Freezing one spin at a time: a lower bound for an acyclic C₁₄H₁₆ dianion in the Hubbard model

The neutral parent is C₁₄H₁₆, with the SMILES [CH2]C(=C)C(C=C)=CC(C=C)=C([CH2])C=C. Its 14 carbons, numbered in that order, have one π orbital each, and the 13 bonds are 1–2–3, 4–5–6, 7–8–9–10, 11–12, 13–14, 2–4, 4–7, 8–11 and 11–13. The Hamiltonian is H = −t Σ hᵢⱼ + U Σ nᵢ↑nᵢ↓, where hᵢⱼ = Σσ (c†ᵢσ cⱼσ + h.c.) hops along a bond. Here t = 1 and U = 3, so energies are in units of t.

We bound E₀, the lowest energy of this finite lattice model with 16 π electrons, from below using only 14×14 matrices.

Bounds are rounded outwards (lower ones down, upper ones up), unless marked “about”. Gaps and percentages come from the printed numbers.

The Hückel levels are ±2.235, ±1.936, ±1.361, ±1.195, ±0.779, ±0.604 and 0 (twice), so 16 free electrons close a shell below a gap of 0.604. Minimizing the one-body part and the interaction separately gives about −10.22. From above, the best determinant found, which breaks spin symmetry with |n↑ − n↓| up to 0.79, gives −2.989 and a matrix-product state of bond dimension 200 gives E₀ ≤ −4.394, a correlation energy of 1.405.

Every multiplet has a state with eight electrons of each spin. Write H = H↑ + H↓, where H↑ has the up spins' one-body terms and half of the interaction. The down electrons don't move in H↑ (a Falicov–Kimball model), so its minimum is found by freezing them on eight atoms, raising those by 1.5, and filling the lowest eight levels. H↓ has the same minimum. There are 3,003 patterns, in 2,211 symmetry classes, and all were bounded in interval arithmetic in 0.2 s. These are the lowest eight and the highest two. A bond is cut if just one of its ends holds a frozen electron.

frozen on | equivalent patterns | bonds cut | moving electrons there | energy ≥
{2, 5, 7, 8, 9, 11, 13, 14} | 1 | 8 | 2.91 | −2.9805
{2, 4, 5, 7, 9, 11, 13, 14} | 1 | 8 | 2.91 | −2.9697
{2, 4, 5, 7, 8, 9, 11, 14} | 1 | 7 | 2.88 | −2.9538
{2, 5, 7, 8, 9, 11, 12, 13} | 1 | 8 | 2.92 | −2.9191
{2, 4, 5, 7, 9, 11, 12, 13} | 1 | 8 | 2.92 | −2.9077
{2, 5, 7, 9, 10, 11, 13, 14} | 1 | 10 | 3.00 | −2.8970
{2, 5, 6, 7, 9, 11, 13, 14} | 1 | 10 | 3.00 | −2.8939
{2, 4, 5, 7, 8, 9, 11, 13} | 1 | 6 | 2.91 | −2.8904
{1, 3, 5, 6, 10, 12, 13, 14} | 1 | 6 | 3.23 | −1.7398
{1, 3, 6, 9, 10, 12, 13, 14} | 1 | 6 | 3.23 | −1.7382

With {2, 5, 7, 8, 9, 11, 13, 14} frozen, the filled levels are −1.467, −0.905, −0.671, −0.552, −0.231, 0, 0.306 and 0.540, and the next is 1.738. Before rounding, the filled levels add up to the table's first energy, so E₀ ≥ 2×(−2.9805) = −5.9610. That closes 73% of the distance from −10.22 to the upper bound and leaves 112% of the correlation energy.

Nothing yet makes the frozen and the moving electrons share one density, as the two spins do at Sᶻ = 0 in any multiplet. Adding Σ wᵢ(nᵢ↑ − nᵢ↓) to H↑ and subtracting it from H↓ leaves H unchanged, and keeps the halves mirror images. A moving electron now pays wᵢ and a frozen one −wᵢ. The table gives mean densities per spin and atom for the pattern above, each rounded on its own, and tuned values of w, with w₁ = 0.

equivalent atoms | frozen | moving | trial state | w
1, 3 | 0 | 0.89 | 0.53 | 0
2 | 1 | 0.29 | 0.54 | −0.2
4 | 0 | 0.76 | 0.62 | −0.15
5 | 1 | 0.25 | 0.55 | −0.17
6 | 0 | 0.84 | 0.57 | −0.07
7 | 1 | 0.29 | 0.59 | −0.14
8 | 1 | 0.55 | 0.60 | −0.15
9 | 1 | 0.29 | 0.54 | −0.16
10 | 0 | 0.85 | 0.55 | −0.07
11 | 1 | 0.34 | 0.60 | −0.19
12 | 0 | 0.87 | 0.62 | −0.05
13 | 1 | 0.52 | 0.56 | −0.16
14 | 1 | 0.39 | 0.58 | −0.09

lowest patterns now | bonds cut | filled levels' sum ≥ | Σw over the pattern | energy ≥
{1, 3, 5, 6, 7, 9, 10, 11} | 9 | −3.3191 | −0.8 | −2.5191
{1, 3, 4, 5, 6, 7, 9, 11} | 9 | −3.3962 | −0.88 | −2.5162
{2, 5, 8, 9, 10, 12, 13, 14} | 9 | −3.5656 | −1.05 | −2.5156
{1, 3, 4, 6, 7, 9, 10, 11} | 10 | −3.2945 | −0.78 | −2.5145
{1, 2, 3, 4, 6, 7, 9, 11} | 8 | −3.4230 | −0.91 | −2.5130
{1, 2, 3, 4, 8, 9, 10, 13} | 6 | −3.4012 | −0.89 | −2.5112

So E₀ ≥ 2×(−2.5191) = −5.0382, and the gap shrinks by 59%, to 46% of the correlation energy. For other U and electron numbers N the same steps give:

U | N | a lowest pattern at w = 0 | bonds cut | E₀ ≥ | with tuned w | E₀ ≤ (determinant)
−4 | 16 | {1, 3, 4, 6, 8, 10, 12, 13} | 13 | −40.624 | −40.125 | −38.016
0.5 | 16 | {2, 5, 7, 8, 9, 11, 13, 14} | 8 | −14.244 | −13.975 | −13.883
2 | 16 | {2, 5, 7, 8, 9, 11, 13, 14} | 8 | −9.005 | −8.200 | −6.925
4 | 16 | {2, 5, 7, 8, 9, 11, 13, 14} | 8 | −3.162 | −2.165 | 0.362
8 | 16 | {2, 4, 5, 7, 8, 9, 11, 14} | 7 | 6.572 | 7.673 | 10.744
16 | 16 | {2, 4, 5, 7, 8, 9, 11, 13} | 6 | 23.688 | 24.647 | 27.623
3 | 14 | {2, 4, 6, 8, 10, 12, 13} | 12 | −9.719 | −9.719 | −7.573
3 | 18 | {2, 4, 5, 7, 8, 9, 10, 11, 13} | 5 | −0.819 | 0.259 | 2.032